Spectral gap of a quantum graph with 13 vertices and 17 wires

The wires are AC, AJ, CE, CF, DJ, EI, FH, GL, HM of length 1; DK, FI, GI, HJ of length 2; AB, BC, BD, EG of length 3. The Hamiltonian is −d²/dx², with ψ continuous and outgoing slopes that add up to zero at each vertex, so λ₁ = 0. Bound the gap λ₂. How far does it rise when two vertices are merged?

Bounds are rounded outwards (lower ones down, upper ones up). Percentages and ratios come from the printed bounds.

Cutting DK, GL or HM disconnects the graph, so rearrangement compares it only with an interval of the same length 29 (Nicaise): λ₂ ≥ π²/841 ≥ 0.0117.

From above, take ψ linear on each wire, with A = −3, B = −6, C = 1, D = −8, E = 6, F = 2, G = 11, H = −1, I = 7, J = −5, K = −10, L = 12, M = −1.

wire | ℓ | ∫ψ′² | ∫ψ | ∫ψ²
AB | 3 | 3 | −27/2 | 63
AC | 1 | 16 | −1 | 7/3
AJ | 1 | 4 | −4 | 49/3
BC | 3 | 49/3 | −15/2 | 31
BD | 3 | 4/3 | −21 | 148
CE | 1 | 25 | 7/2 | 43/3
CF | 1 | 1 | 3/2 | 7/3
DJ | 1 | 9 | −13/2 | 43
DK | 2 | 2 | −18 | 488/3
EG | 3 | 25/3 | 51/2 | 223
EI | 1 | 1 | 13/2 | 127/3
FH | 1 | 9 | 1/2 | 1
FI | 2 | 25/2 | 9 | 134/3
GI | 2 | 8 | 18 | 494/3
GL | 1 | 1 | 23/2 | 397/3
HJ | 2 | 8 | −6 | 62/3
HM | 1 | 0 | −1 | 1
all | 29 | 251/2 | −5/2 | 3338/3

With its mean removed, λ₂ ≤ (251/2)/(3338/3 − (−5/2)²/29) = 43674/387133 ≤ 0.1129.

On all such functions, ∫ψ′² − 0.111∫ψ² has the diagonal (2.148, 0.667, 3.111, 1.611, 2.148, 2.352, 1.611, 2.352, 1.815, 2.352, 0.426, 0.963, 0.963) and the off-diagonals −1.0185 for ℓ = 1, −0.537 for ℓ = 2 and −0.3888 for ℓ = 3. Of its pivots 2.15, 0.597, 2.08, 1.29, 1.62, 1.66, 1.51, 1.72, 0.055, −21.9, 0.353, 0.0089, 0.386, one is negative, so these functions' gap exceeds 0.111. The rest of a general ψ vanishes at the vertices, adds its energy without a cross term, and costs at least π²/9. By Cauchy–Schwarz, 1/λ₂ ≤ 1/0.111 + 9/π², so λ₂ ≥ 0.1007. Dividing the wires into equal elements, the same two arguments give:

length | nodes | lower | upper | width/upper | time
1 | 25 | 0.1062 | 0.1075 | 1.2% | 3 ms
1/2 | 54 | 0.10645 | 0.10675 | 0.28% | 5 ms
1/4 | 112 | 0.106494 | 0.106566 | 0.068% | 10 ms
1/8 | 228 | 0.106503 | 0.106522 | 0.018% | 30 ms

On a wire of length ℓ, a solution of energy k² is fixed by its end values, which allows an exact count. The number of levels below k² is Σ⌊kℓ/π⌋ plus the number of negative Gaussian pivots of the vertex matrix with diagonal Σ cot kℓ and off-diagonals −1/sin kℓ.

Here every kℓ is below π, so only the pivots count.

k | pivots, A to M | count
0.32635 | 6.58, 1.80, 6.30, 3.90, 4.95, 5.04, 4.61, 5.28, 0.089, −138, 1.07, 0.0053, 0.020 | 1
0.32636 | 6.58, 1.80, 6.30, 3.90, 4.95, 5.04, 4.61, 5.28, 0.088, −138, 1.07, 0.0051, −0.032 | 2

The count alone gives 0.1065043 ≤ λ₂ ≤ 0.1065109, and its lower bound is 9.1 times the first one.

Merging is one constraint, so the new gap lies between λ₂ and λ₃. The same count gives λ₃ ≤ 0.2937, and is repeated for eight of the 78 pairs, starting where the trial ψ differs most.

merged | trial ψ at its vertices | new λ₂ ≥ | new λ₂ ≤ | change of midpoint
K with L | −10, 12 | 0.19225 | 0.19226 | +81%
D with I | −8, 7 | 0.21443 | 0.21444 | +101%
C with K | 1, −10 | 0.12719 | 0.12720 | +19%
K with M | −10, −1 | 0.11727 | 0.11728 | +10%
C with I | 1, 7 | 0.14247 | 0.14248 | +34%
J with K | −5, −10 | 0.11216 | 0.11217 | +5.3%
A with H | −3, −1 | 0.10905 | 0.10906 | +2.4%
H with M | −1, −1 | 0.10650 | 0.10651 | unresolved

Among these, the largest rise is 101%, for D with I.